Ranking 4 shapes of H₆⁵⁺

Shape I: Sites 1–6 are fixed at (0,0,0), (0,1,1), (1,1,0), (2,1,1), (3,1,0) and (3,2,1), in units of 3.5/√2.
Shape II: Sites 1–6 are fixed at (0,0,1), (0,1,0), (0,1,2), (0,2,1), (1,1,1) and (2,2,1), in units of 3.5/√2.
Shape III: Sites 1–6 are fixed at (0,0,1), (0,1,0), (0,1,2), (1,1,1), (2,0,1) and (2,2,1), in units of 3.5/√2.
Shape IV: Sites 1–6 are fixed at (0,0,0), (0,1,1), (0,2,0), (1,0,1), (1,1,0) and (2,1,1), in units of 3.5/√2.
Each site holds a proton. An electron in ℝ³ has H = −½Δ − Σ Zᵢ/rᵢ in atomic units, Zᵢ being the 6 charges and rᵢ its distances to them. How do I, II, III and IV rank by the ground energy E, and by E + U with the nuclear repulsion U?

Bounds are rounded outwards (lower ones down, upper ones up). Differences and the percentage come from the printed bounds.

First, each one's point group, its repulsion, and the upper bound from an atomic orbital exp(−Zᵢrᵢ) on the best site:
I (Ci): U = 7/3.5 + 2/√24.5 + 2/√36.75 + 3/√61.25 + 1/√85.75 is in [3.22529, 3.22530]. Site 3 feels the potential 3/3.5 + 1/4.95 + 1/6.06 ≈ 1.22, and gives E ≤ −1.72.
II (Cs): U = 9/3.5 + 3/√24.5 + 2/√36.75 + 1/7 is in [3.65029, 3.65030]. Site 5 feels the potential 5/3.5 ≈ 1.43, and gives E ≤ −1.92.
III (Cs): U = 7/3.5 + 3/√24.5 + 4/√36.75 + 1/7 is in [3.40877, 3.40878]. Site 4 feels the potential 5/3.5 ≈ 1.43, and gives E ≤ −1.92.
IV (C₁): U = 10/3.5 + 2/√24.5 + 3/√36.75 is in [3.75607, 3.75608]. Site 5 is as in II.

By Lieb's monotonicity theorem, E can't fall if none of the 15 distances shrinks.
E(II) ≤ E(III): sending II's sites 1–6 to III's 1, 2, 3, 5, 4, 6 stretches R₂₄ from 3.5 to 6.06 and R₃₄ from 3.5 to 6.06.
E(IV) ≤ E(III): sending IV's sites 1–6 to III's 2, 1, 3, 5, 4, 6 stretches R₁₄ from 3.5 to 6.06, R₂₄ from 3.5 to 4.95, R₂₆ from 4.95 to 7 and R₄₆ from 3.5 to 4.95.

Write E = −k²/2. Relative to −½Δ + k²/2, each k/rᵢ has the eigenvalue 1/n on the nth shell of Sturmians (hydrogen orbitals with exponent k) about its site. Raising these to 1/(N+1) past shell N can only strengthen the attraction, and dropping them only weaken it, so finite matrices enclose E (Birman–Schwinger). The table has these enclosures, and how many of the 6 pairs they order.
N | I | II | III | IV | by E | by E+U | time
2 | [−3.56, −0.94] | [−3.57, −1.07] | [−3.57, −1.00] | [−3.57, −1.09] | 0 | 0 | 0.1 s
4 | [−2.12, −1.41] | [−2.20, −1.72] | [−2.16, −1.60] | [−2.22, −1.76] | 0 | 0 | 0.2 s
6 | [−1.88, −1.69] | [−2.060, −1.978] | [−1.999, −1.908] | [−2.091, −2.020] | 4 | 4 | 0.4 s
8 | [−1.833, −1.773] | [−2.041, −2.011] | [−1.977, −1.942] | [−2.074, −2.046] | 6 | 5 | 1.7 s

N = 8 leaves open I/III in E + U. The ground state is invariant under its point group, and the same shells give a floor ρ under the second invariant level. So an invariant Gaussian trial function with variance σ² has Temple's E ≥ ⟨H⟩ − σ²/(ρ − ⟨H⟩).
I: 339 functions (15 s) give E ≤ ⟨H⟩ ≤ −1.811279 and σ² ≤ 3.20×10⁻⁵; with ρ = −1.59, E(I) ≥ −1.811279 − 3.20×10⁻⁵/0.221279 ≥ −1.81143.
III: 441 functions (24 s) give E ≤ ⟨H⟩ ≤ −1.962326 and σ² ≤ 2.36×10⁻⁵; with ρ = −1.75, E(III) ≥ −1.962326 − 2.36×10⁻⁵/0.212326 ≥ −1.96244.

With the best bounds above, the differences in E are II − IV in [0.005, 0.063], III − II in [0.048, 0.079] and I − III in [0.15089, 0.15117]. So IV < II < III < I. The widest enclosure is 13% of the least difference between IV and I, 0.23457. The differences in E + U are III − I in [0.03230, 0.03260], II − III in [0.162, 0.193] and IV − II in [0.042, 0.101]. So I < III < II < IV.